Sums of squares for a spin-½ chain with XYY, YYX, YIY and YZY terms

Each site n ∈ ℤ has a spin ½, with Pauli matrices Xₙ, Yₙ, Zₙ, and

H = Σₙ [XₙYₙ₊₁Yₙ₊₂ + YₙYₙ₊₁Xₙ₊₂ − YₙYₙ₊₂ + 0.25 YₙZₙ₊₁Yₙ₊₂].

Bound the ground-state energy per site, e, by writing H as a constant plus squares.

Bounds are rounded outwards (lower ones down, upper ones up), but values after ≈ are rounded to the nearest. Gaps come from the printed numbers.

Term by term, e ≥ −3.25. Anticommuting terms do better, with a term shared among its translates where that helps: (0.5X₁Y₂Y₃ − Y₁Y₃ + 0.25Y₂Z₃Y₄ + 0.5X₃Y₄Y₅)² = 1.5625 and ((1/3)Y₁Y₂X₃ + (1/3)Y₂Y₃X₄ + (1/3)Y₃Y₄X₅)² = 1/3, so e ≥ −1.25 − √(1/3) ≥ −1.828.

A square A†A has a nonnegative mean, and a Pauli string's lies in [−1, 1]. Write ≃ for equality once summed over translates.
A = 7 − 4Y₁Y₃ + 4X₁Y₂Y₃ + Y₂Z₃Y₄ + 4X₃Y₄Y₅ has A†A = 98 − 56Y₁Y₃ + 56X₁Y₂Y₃ + 14Y₂Z₃Y₄ + 56X₃Y₄Y₅ ≃ 98 − 56Y₁Y₃ + 112X₁Y₂Y₃ + 14Y₁Z₂Y₃.
B = 7 − 4Y₃Y₅ + 4Y₁Y₂X₃ + Y₂Z₃Y₄ + 4Y₃Y₄X₅ has B†B = 98 − 56Y₃Y₅ + 56Y₁Y₂X₃ + 14Y₂Z₃Y₄ + 56Y₃Y₄X₅ ≃ 98 − 56Y₁Y₃ + 112Y₁Y₂X₃ + 14Y₁Z₂Y₃.
The summand of H is then ≃ (1/112) A†A + (1/112) B†B − 7/4, so e ≥ −7/4 ≈ −1.7500.

Matrix-product states of bond dimension χ give e ≤ −1.521 (χ = 2), −1.585 (χ = 4) and −1.603 (χ = 8 to 32). From its unrounded means, the best has ⟨A†A⟩ = 8.2 and ⟨B†B⟩ = 8.2. With their weights these contribute 0.073 + 0.073 = 0.146, which up to rounding is its excess over −7/4. The best product state found has −1.5216, which puts the correlation energy at about 0.0814. Gaps to −1.603 below are fractions of that.

A semidefinite program finds the best squares built from all strings, of limited length, in a window of sites, with leftover terms of H bounded by their size:

most factors | most sites spanned | window | strings | e ≥ | gap | time
1 | 1 | 4 | 13 | −3.25 | 20× | 0.01 s
1 | 1 | 12 | 37 | −3.25 | 20× | 0.02 s
2 | 2 | 4 | 40 | −2.011 | 501% | 0.02 s
2 | 2 | 10 | 112 | −1.932 | 404% | 0.3 s
2 | 3 | 6 | 100 | −1.714 | 136% | 0.2 s
3 | 3 | 4 | 112 | −2.011 | 501% | 0.1 s
3 | 3 | 6 | 208 | −1.646 | 53% | 2 s
2 | 3 | 10 | 184 | −1.696 | 114% | 2 s

So −1.646 ≤ e ≤ −1.603. The lower bound comes from the row (3, 3, 6), by a separate certificate that is not printed. The row (2, 3, 6) falls from −1.714 to −1.737 when the squares may not use Yₙ anywhere, −1.728 without XₙYₙ₊₁, −1.728 without YₙXₙ₊₁, −1.724 without YₙYₙ₊₁, −1.723 without Xₙ, −1.720 without YₙZₙ₊₂, −1.720 without ZₙYₙ₊₂ and −1.718 without YₙYₙ₊₂. Other strings, which it uses no more than these, were not tested.

uncertified mean | best row's optimum | trial state
XₙYₙ₊₁Yₙ₊₂ | −0.460 | −0.425
YₙYₙ₊₁Xₙ₊₂ | −0.460 | −0.425
YₙYₙ₊₂ | 0.693 | 0.733
YₙZₙ₊₁Yₙ₊₂ | −0.131 | −0.083